A spin-7 Bose gas with collision energies 0, 7, 8, 1, 5, 1, 3, 2: bounds for all particle numbers

N bosons of spin f = 7 share one spatial mode, so each has 15 states. With n_F the number of pairs of total spin F = 0, 2, 4, 6, 8, 10, 12, 14,
H = 7 n₂ + 8 n₄ + n₆ + 5 n₈ + n₁₀ + 3 n₁₂ + 2 n₁₄.
Bound the ground-state energy E_N for every N, and the energy per pair e = lim 2E_N/N².

Bounds are rounded outwards (lower ones down, upper ones up), and the certificate's constant and x_F terms down. Gaps and percentages come from the printed numbers, and pair fractions are rounded to sum to 1.

The energy per pair is linear in the fractions x_F of pairs with each F, and any condensate bounds it from above. In one Zeeman state the x_F are squared Clebsch–Gordan coefficients, and the energies are about 2 for |7⟩, 2.481 for |6⟩, 1.907 for |5⟩, 2.825 for |4⟩, 2.244 for |3⟩, 3.294 for |2⟩, 3.474 for |1⟩ and 3.067 for |0⟩. The lowest has x = (0, 0, 0, 0, 0, 198/575, 52/207, 91/225). Among all superpositions of two Zeeman states, the following have the two lowest interior minima. The state √p |5⟩ + √(1 − p) |1⟩ has at most (9868/5175) p² + 3.4745 (1 − p)² + 3.6220 p(1 − p), which is at most 1.902 at p = 0.945. The state √p |7⟩ + √(1 − p) |1⟩ has at most 2 p² + 3.4745 (1 − p)² + 3.9572 p(1 − p), which is at most 2.000 at p = 0.986. Varying all 15 amplitudes gives e ≤ 1.902, with x ≈ (0, 0.0004, 0.0003, 0.0265, 0.0026, 0.3366, 0.2531, 0.3805).

For k = 1, …, 14, the rank-k multipole's square, N + 2 Σ R_k(F) n_F with the 6j symbol R_k(F) = 15{7 7 F; 7 7 k}, isn't negative. So G_k = Σ R_k(F) x_F ≥ −1/(N − 1), which tends to 0. Minimizing over the x_F under such conditions bounds e from below. Start from e ≥ 0 at x₀ = 1, and each time impose the violated one that gains most. Only the closest runners-up are named, and bounds come from the unrounded minima.
1. G₇ = (−8398 x₀ + 1121 x₂ + 2297 x₄ − 3027 x₆ + 2193 x₈ − 1531 x₁₀ + 2977 x₁₂ + 169 x₁₄)/8398 is −1 there. Imposing G₇ ≥ 0 gives e ≥ 1.679, at x₁₀ ≈ 0.660 and x₁₂ ≈ 0.340. In its place, G₁ (which was −1.0) would give 1.020, G₁₁ (which was −1.0) would give 0.899 and G₅ (which was −1.0) would give 0.849.
2. G₂ = (12376 x₀ + 10423 x₂ + 6286 x₄ + 973 x₆ − 3932 x₈ − 6269 x₁₀ − 3302 x₁₂ + 8281 x₁₄)/12376 is −0.425 there. Imposing G₂ ≥ 0 gives e ≥ 1.775, at x₁₀ ≈ 0.416, x₁₂ ≈ 0.192 and x₁₄ ≈ 0.392. In its place, G₆ (which was −0.084) would give 1.749 and G₃ (which was −0.15) would give 1.740.
3. G₆ = (369512 x₀ + 29051 x₂ − 159158 x₄ + 70665 x₆ + 62700 x₈ − 123101 x₁₀ + 147862 x₁₂ + 20449 x₁₄)/369512 is −0.040 there. Imposing G₆ ≥ 0 gives e ≥ 1.804, at x₀ ≈ 0.018, x₁₀ ≈ 0.390, x₁₂ ≈ 0.231 and x₁₄ ≈ 0.361.
4. G₁₃ ≈ −x₀ − 0.0956 x₂ + 0.4796 x₄ + 0.2767 x₆ + 0.0569 x₈ + 0.0045 x₁₀ + 0.0001 x₁₂ + 4×10⁻⁷ x₁₄ is −0.016 there. Imposing G₁₃ ≥ 0 gives e ≥ 1.804, at x₀ ≈ 0.009, x₆ ≈ 0.027, x₁₀ ≈ 0.377, x₁₂ ≈ 0.228 and x₁₄ ≈ 0.359.
All 14 now hold. As Σ x_F = 1,
7 x₂ + 8 x₄ + x₆ + 5 x₈ + x₁₀ + 3 x₁₂ + 2 x₁₄ ≥ 1.8045 + 2.665 G₇ + 0.1515 G₂ + 0.727 G₆ + 0.01801 G₁₃ + 4.6567 x₂ + 5.6941 x₄ + 2.4233 x₈,
so for every N, 1.8045 N(N − 1) − 3.56151 N ≤ 2E_N ≤ 1.902 N(N − 1). This certificate is rounded.

Unrounded, the best condensate has, for k ≤ 8, G₁ ≈ 0.41, G₂ ≈ 0.018, G₃ ≈ 0.064, G₄ ≈ 0.17, G₅ ≈ 0.12, G₆ ≈ 0.016, G₇ ≈ 0.027, G₈ ≈ 0.13. With its energy rounded up to 1.902, the excess of 0.0975 over 1.8045 comes from the certificate's terms (multiplier times value in the unrounded state), led by 2.665·0.0273 for G₇ (75%), 0.727·0.0157 for G₆ (12%), 2.4233·0.00264 for x₈ (7%), 0.1515·0.0183 for G₂ (3%) and 4.6567·0.000434 for x₂ (2%).

Any q of the bosons have at least the q-particle ground energy, so that energy per pair also bounds e. It can be taken for the plain H, or after subtracting the best multiples of the G_k.
q | levels | e ≥, plain | e ≥, with G_k | gap | time
2 | 8 | 0.000 | 1.804 | 9.0% | 2 ms
3 | 32 | 1.343 | 1.805 | 8.9% | 0.1 s
4 | 126 | 1.540 | 1.805 | 8.9% | 0.6 s
Gaps are shares of 359/120 − 1.902, the gain over the mean pair energy. So 1.805 ≤ e ≤ 1.902, with the lower bound from the row q = 3, whose own certificate isn't printed. With the energy capped at that upper bound, the linear program proves that the optimal condensate has x₀ ≤ 0.031 and a spin per boson, √(56 G₁), of 3.32 to 6.65.

At finite N, the bounds on E_N are:
N | ≥ (same certificate) | ≥ (linear program at this N) | ≤ (diagonalization) | ≤ (condensate)
4 | 3.7 | 4.8 | 9.3 | 11.5
5 | 9.1 | 9.8 | 16.5 | 19.1
6 | 16.3 | 16.6 | 25.5 | 28.6
8 | 36.2 | 36.3 | 49.4 | 53.3